Two-dimensional He in a trap: a short moment bootstrap, with its complete proof

Electrons 1 and 2 move in the xy plane around a fixed nucleus of charge 2. Their distances from it are a and b, and from each other u, and ∇ acts on the coordinates of both. A harmonic trap of frequency 60 pulls both towards the nucleus. E is the ground-state energy. In atomic units
  H = −∇²/2 + V, with V = −2/a − 2/b + 1/u + 1800a² + 1800b².
A large variational calculation gives E ≈ 69.7876 (computed). The task is to bound E from below without a basis set, by a proof that can be checked by hand.

Use Hylleraas's coordinates s = a + b, t = a − b and u. Let p = ab, and let c = (a² + b² − u²)/(2ab) be the cosine of the angle at the nucleus. So V = 1/u − 2s/p + 900s² + 900t², and the configurations are |t| ≤ u ≤ s. The lowest state is unique and has no nodes, so it is a function of s, t and u that is even in t. With Δ = ∇²,
  |∇s|² = 2, |∇t|² = 2, |∇u|² = 2, ∇s·∇t = 0, ∇s·∇u = s(1 − c)/u, ∇t·∇u = t(1 + c)/u, Δs = s/p, Δt = −t/p, Δu = 2/u.

Let ψ be the lowest state, ⟨X⟩ the mean of X with weight |ψ|², and g = ∇ ln ψ. For any function f, ⟨f(H − E)⟩ = 0, which after integrating by parts reads
  ⟨f|g|²/2 + f(V − E) − Δf/4⟩ = 0.
For any vector field Y, integrating by parts gives
  ⟨Y·g + div Y/2⟩ = 0,
where div(h∇v) = ∇h·∇v + hΔv. Here Y and ∇f must stay bounded near the charges, have no jumps, and grow at most like a power, so that no boundary term is left. The bootstrap keeps a few of these identities, forgets that they come from a wave function, and allows any probability distribution of the configuration and of g that satisfies them. The bound is the lowest energy of any allowed distribution. An identity that this distribution already satisfies can't improve it alone. One that it violates may not either, if other distributions tie with it. To prove a bound, add the identities with multipliers, so that f and Y become sums. Completing the square in g gives
  ⟨f(V − E) − Δf/4 + div Y/2 − |Y|²/(2f)⟩ ≤ 0, provided that f ≥ 0.
So if the function in these brackets is nowhere negative with E₀ in place of E, then (E − E₀)⟨f⟩ ≥ 0, and E ≥ E₀. “Proved” means that this was verified rigorously for all configurations by Bernstein subdivision. Proved bounds are rounded outwards. Limits are for ε → 0⁺, and a vanishing probability can still add to a mean that is large there. The distributions are rounded, so they meet even the kept identities only to within about 3% of their terms.

Each round scans a list of 11 simple identities for single additions, taking each f with its matching Y. It also looks for groups, by adding all the identities up to some degree and, if they gain, dropping the least useful in turn. It sets aside additions that gain too little, are numerically doubtful, or would make more than 7 identities in all. Of the rest it keeps the one with the largest estimate of ln(old gap/new gap)/(n + 1), even if another has a better bound. Here n is the number of identities added, and the gap is to the computed E. Any other additions shown are picked afterwards, and only if their bounds are worse and don't nearly tie.

Start with (1) and (2):
  (1) f = 1: ⟨|g|²⟩/2 + ⟨1/u⟩ − 2⟨s/p⟩ + 900⟨s²⟩ + 900⟨t²⟩ − E = 0.
  (2) Y = ∇s: ⟨∇s·g⟩ + ⟨s/p⟩/2 = 0.
With f = 1 and Y = 7∇s, E ≥ 17 is proved.

Round 1. Some of the candidate identities:
  (3) Y = t∇t: ⟨t∇t·g⟩ + 1 − ⟨t²/p⟩/2 = 0.
  (4) f = s: ⟨s|g|²⟩/2 + ⟨s/u⟩ − ⟨s/p⟩/4 − 2⟨s²/p⟩ + 900⟨s³⟩ + 900⟨st²⟩ − E⟨s⟩ = 0.
  (5) Y = s∇s: ⟨s∇s·g⟩ + 1 + ⟨s²/p⟩/2 = 0.
  (6) Y = ∇u: ⟨∇u·g⟩ + ⟨1/u⟩ = 0.
  (7) Y = u∇s: ⟨u∇s·g⟩ + ⟨s(1 − c)/u⟩/2 + ⟨su/p⟩/2 = 0.
Adding identities to those kept so far would give (computed):
  (3): no gain (meaning under about 1% of what is left to gain)
  (4) and (5): E ≥ 37
  (6): E ≥ 21
  (3) and (5): E ≥ 58
  (7): E ≥ 34
  (5): E ≥ 37
Keep (3) and (5). The optimum is near f = 1 and Y = (4 + 21.7s)∇s + 21.7t∇t.
The search goes on, and adds identities in one more round. A short proof is then sought for each round in turn, from the last back, and this is the latest round that gives one. The best bound proved along the way, by Bernstein subdivision, is E ≥ 63.8, with f = 1 and Y = (4 + 22s)∇s + 22t∇t + (2u − 0.76)∇u.

For a short proof, settle for E₀ = 57. Try larger and larger scales for the multipliers, rounding them to whole numbers one at a time and optimizing the rest again. The shortest proof found has f = 1 and Y = (4 + 22s)∇s + 22t∇t. Then
  Δf = 0
  div Y = 88 + 4s/p + 22s²/p − 22t²/p
  |Y|² = 2(4 + 22s)² + 968t²
  U = f(V − E₀) − Δf/4 + div Y/2 = 1/u − 13 + 11s²/p − 11t²/p + 900s² + 900t²
No term of f is negative, so it remains to show that 2fU ≥ |Y|². Multiply by D = u, which is positive:
  2DU = 2 + 62u + 1800s²u + 1800t²u
  D|Y|² = 32u + 352su + 968s²u + 968t²u
  N = D(2fU − |Y|²) = 2 + 30u − 352su + 832s²u + 832t²u
Using the symmetry, put t = svw and u = sv, with s ≥ 0, 0 ≤ v ≤ 1 and 0 ≤ w ≤ 1. Then
  N = 2 + 30sv − 352s²v + 832s³v + 832s³v³w² = 13sv(4 − 17s)²/5 + 2(1 + 2sv)(1 − 4sv)² + 64s³v(1 − v²) + 2sv/5 + 8s²v/5 + 83s³v/5 + 832s³v³w²
In the final forms, every term is a product of squares and of factors that are nonnegative in the allowed ranges, so N ≥ 0 everywhere, and E ≥ 57.